The anatomy of a DQG certificate for HSiSi with Si1–Si2–H at 120°, (9e, 9o)

The model geometry is linear, with these bond lengths in Å: Si1–Si2 2.13; Si2–H 1.50. From there the angle Si1–Si2–H is set to 120°. H is the Coulomb Hamiltonian of 9 electrons in the 9 natural orbitals of a ²A′ CASSCF/cc-pVDZ solution, with 10 inner orbitals (8 a′, 2 a″) kept full. This finite model is defined by its integrals in double precision, and its lower bounds say nothing about the continuum.

Orbitals (Cs labels; main atomic weights):
1 (a′): σ(Si1–Si2, Si2–H); Si2 3s 43%, Si1 3s 34%
2 (a′): σ(Si1–Si2, Si2–H); Si2 3p 39%, H 1s 39%
3 (a″): π(Si1–Si2); Si2 3p 50%, Si1 3p 49%
4 (a′): nonbonding; Si1 3s 32%, Si1 3p 31%, Si2 3s 19%
5 (a′): in-plane π(Si1–Si2); Si1 3p 48%, Si2 3p 43%
6 (a″): π*(Si1–Si2); Si 3p 100%
7 (a′): in-plane π*(Si1–Si2); Si1 3p 69%, Si2 3p 16%
8 (a′): σ*(Si1–Si2, Si2–H); Si2 3p 25%, H 1s 24%, Si2 3s 22%
9 (a′): σ*(Si1–Si2, Si2–H); Si2 3p 48%, Si1 3p 22%

The determinant Φ with occupations |222210000⟩ and unpaired spins up lies at −578.2994 hartree. E is H's lowest doublet eigenvalue, in millihartree (mEh) from there, and −E will be called the correlation energy. Which spin and symmetry blocks of the D, Q and G conditions carry the lower bound, and which squares hold its slack?

Energy bounds are rounded outwards (lower ones down, upper ones up). The gaps and percentages that follow come from the printed numbers, except the channels' shares in Φ and Ψ, which are rounded to add up to 100%.

⟨H⟩ is linear in the one- and two-electron density matrices (the moments), so its minimum under conditions that every state obeys is a lower bound, here certified in interval arithmetic. The minimizing moments are called the optimum. With annihilators a, occupations n = a†a and their total N, ⟨B†B⟩ ≥ 0 for any linear combination B of monomials aa (D), a†a† (Q) or a†a (G). The moments are averaged over the doublet (Φ's and Ψ's below, too), and obey the sum rules ⟨S²⟩ = 3/4 and ⟨X(N − 9)⟩ = 0 for X = 1 or a†a. So the 9 electrons form 12 singlet and 24 triplet pairs, as do the 9 holes. The singlet operators are P(p,q) = (a_p↑a_q↓ + a_q↑a_p↓)/√2, P(p,p) = a_p↑a_p↓ and C(p,q) = (a†_p↑a_q↑ + a†_p↓a_q↓)/√2, and the triplets are represented by R(p,q) = a_p↑a_q↑ and M(p,q) = a†_p↑a_q↓. Each condition thus splits into a singlet and a triplet channel, which are matrices with a row for each operator.

Full CI (4,508 ²A′ functions) gives a state Ψ with the leading weights |222210000⟩ 0.849, |220212000⟩ 0.028, |222010200⟩ 0.017, |222110100⟩ 0.016, |221111100⟩ 0.013, |221121000⟩ 0.0074 and occupations 1.984, 1.966, 1.890, 1.882, 0.999, 0.116, 0.113, 0.031, 0.020. Another doublet lies only about 11 mEh higher, so an optimum may resemble a mixture of states more than Ψ. Ψ proves E ≤ −100.5 and is numerically exact, so a lower bound's gap to that is its own slack. DQG gives E ≥ −145.1 in 1.3 s, a gap of 44.6 mEh, or 44% of the correlation energy.

The multipliers found write H − L = Σ w B†B, with L the bound and w ≥ 0 in mEh, up to the sum rules and the spin average. So in Φ the squares add up to −L = 145.1 mEh. These are the largest, with the leading terms of each normalized B (all such details are uncertified).
block | terms of B that annihilate Φ | its other terms | w | ⟨B†B⟩ in Φ | product
G singlet A′ | 0.34 C(1,2) + 0.31 C(3,6) + 0.29 C(8,9) + … | 0.25 C(2,2) + 0.15 C(6,3) − 0.14 C(4,4) − 0.12 C(5,4) + 0.11 C(7,5) + … | 858 | 0.052 | 44.6
G singlet A′ | 0.39 C(4,9) + 0.34 C(2,8) + 0.33 C(2,9) + … | 0.18 C(2,2) − 0.12 C(6,3) + 0.11 C(5,4) − 0.09 C(7,5) + 0.09 C(7,4) + … | 454 | 0.046 | 20.9
Q singlet A′ | 0.46 P†(1,4) + 0.38 P†(4,4) + 0.37 P†(1,1) + … | 0.13 P†(7,7) + 0.09 P†(6,6) − 0.09 P†(5,8) − 0.08 P†(5,7) + 0.05 P†(8,8) + … | 276 | 0.039 | 10.8
G triplet A′ | 0.58 M(2,8) + 0.55 M(2,9) + 0.40 M(1,8) + … | −0.08 M(8,2) − 0.06 M(9,2) + 0.05 M(7,2) + 0.05 M(6,3) + 0.04 M(5,5) + … | 479 | 0.019 | 9.10
That is 59% of the sum.

In Ψ they add up to the gap, and the bound would be exact if every B annihilated Ψ. These are the largest there.
block | terms of B that annihilate Φ | its other terms | w | ⟨B†B⟩ in Ψ | product
G singlet A′ | 0.34 C(1,2) + 0.31 C(3,6) + 0.29 C(8,9) + … | 0.25 C(2,2) + 0.15 C(6,3) − 0.14 C(4,4) − 0.12 C(5,4) + 0.11 C(7,5) + … | 858 | 0.0039 | 3.35
G singlet A″ | 0.49 C(1,3) − 0.49 C(4,6) − 0.40 C(6,8) + … | −0.09 C(6,4) + 0.06 C(5,3) + 0.05 C(6,2) + 0.03 C(7,3) − 0.03 C(8,3) + … | 216 | 0.011 | 2.38
G singlet A′ | 0.39 C(4,9) + 0.34 C(2,8) + 0.33 C(2,9) + … | 0.18 C(2,2) − 0.12 C(6,3) + 0.11 C(5,4) − 0.09 C(7,5) + 0.09 C(7,4) + … | 454 | 0.0049 | 2.22
G singlet A′ | 0.41 C(1,5) − 0.32 C(5,8) − 0.31 C(4,8) + … | −0.20 C(1,1) + 0.15 C(4,4) + 0.12 C(5,1) + 0.11 C(5,5) − 0.07 C(7,4) + … | 222 | 0.010 | 2.22
That is 23% of the sum.

Each channel's share of those two sums, over all its squares before rounding, and the bound without it:
channel | rows | in Φ | in Ψ | E ≥ without it | factor on the gap
D singlet | 45 | 15% | 13% | −153.8 | ×1.20
D triplet | 36 | < 1% | 5% | −146.9 | ×1.04
Q singlet | 45 | 16% | 18% | −165.6 | ×1.46
Q triplet | 36 | < 1% | 1% | −145.1 | ×1.00
G singlet | 81 | 57% | 42% | −914 | ×18.2
G triplet | 81 | 12% | 21% | −164.0 | ×1.42

Without the G singlet, the optimum violates G, for example on orbitals 3 [π(Si1–Si2)], 6 [π*(Si1–Si2)] and 8, 9 [σ*(Si1–Si2, Si2–H)]. Take B₁ = a†₃↑a₆↑, B₂ = a†₈↑a₉↑ and B₃ = a†₈↓a₉↓.
rounded mean of | Ψ | optimum
B₁†B₁ = (1−n₃↑)n₆↑ = n₆↑ − n₃↑n₆↑ | 0.048 | 0.170
B₂†B₂ = (1−n₈↑)n₉↑ = n₉↑ − n₈↑n₉↑ | 0.010 | 0.071
B₃†B₃ = (1−n₈↓)n₉↓ = n₉↓ − n₈↓n₉↓ | 0.010 | 0.071
B₁†B₂ = a†₆↑a₃↑a†₈↑a₉↑ = a†₆↑a†₈↑a₉↑a₃↑ | 0.000 | −0.127
B₁†B₃ = a†₆↑a₃↑a†₈↓a₉↓ = a†₆↑a†₈↓a₉↓a₃↑ | 0.000 | −0.123
B₂†B₃ = a†₉↑a₈↑a†₈↓a₉↓ = −a†₈↓a†₉↑a₉↓a₈↑ | 0.002 | −0.059
For B = B₁ + B₂ + B₃, the last column gives ⟨B†B⟩ = 0.170 + 0.071 + 0.071 − 2×0.127 − 2×0.123 − 2×0.059 = −0.306, against 0.072 in Ψ.

Without the Q singlet, the optimum violates Q, for example on orbital 3 [π(Si1–Si2)]. For B = a†₃↑a†₃↓, B†B = (1−n₃↑)(1−n₃↓) = 1 − n₃↑ − n₃↓ + n₃↑n₃↓ has the mean 0.035 in Ψ, but −0.073 in that optimum.

Without the G triplet, the optimum violates G, for example on orbitals 1 [σ(Si1–Si2, Si2–H)] and 4 [nonbonding]. Take B₁ = a†₄↑a₄↓ and B₂ = a†₁↑a₁↓.
rounded mean of | Ψ | optimum
B₁†B₁ = (1−n₄↑)n₄↓ = n₄↓ − n₄↑n₄↓ | 0.029 | 0.002
B₂†B₂ = (1−n₁↑)n₁↓ = n₁↓ − n₁↑n₁↓ | 0.006 | −0.001
B₁†B₂ = a†₄↓a₄↑a†₁↑a₁↓ = a†₁↑a†₄↓a₄↑a₁↓ | −0.001 | −0.015
The last column's −0.001 for B₂ is already impossible, and the cross term makes it worse. For B = B₁ + B₂, ⟨B†B⟩ = 0.002 − 0.001 − 2×0.015 = −0.029, against 0.033 in Ψ.

Without the D singlet, the optimum violates D, for example on orbitals 4 [nonbonding], 5 [in-plane π(Si1–Si2)] and 7 [in-plane π*(Si1–Si2)]. Take B₁ = a₄↓a₄↑, B₂ = a₅↓a₅↑ and B₃ = a₇↓a₇↑.
rounded mean of | Ψ | optimum
B₁†B₁ = n₄↑n₄↓ | 0.912 | 0.895
B₂†B₂ = n₅↑n₅↓ | 0.017 | 0.351
B₃†B₃ = n₇↑n₇↓ | 0.028 | 0.037
B₁†B₂ = a†₄↑a†₄↓a₅↓a₅↑ | −0.004 | 0.027
B₁†B₃ = a†₄↑a†₄↓a₇↓a₇↑ | −0.129 | −0.148
B₂†B₃ = a†₅↑a†₅↓a₇↓a₇↑ | −0.002 | −0.117
For B = B₁ + 2B₂ + 5B₃, the last column gives ⟨B†B⟩ = 0.895 + 4×0.351 + 25×0.037 + 4×0.027 − 10×0.148 − 20×0.117 = −0.488, against 0.334 in Ψ.

Without the D triplet, the optimum violates D, for example on orbitals 3 [π(Si1–Si2)] and 6 [π*(Si1–Si2)]. For B = a₆↑a₃↑, B†B = n₃↑n₆↑ has the mean 0.010 in Ψ, but −0.009 in that optimum.

Dropping a single symmetry block of G gives these lower bounds, and factors on the gap.
symmetry | rows | singlet | triplet
A′ | 53 | −907 (×18.1) | −163.4 (×1.41)
A″ | 28 | −156.5 (×1.26) | −145.8 (×1.02)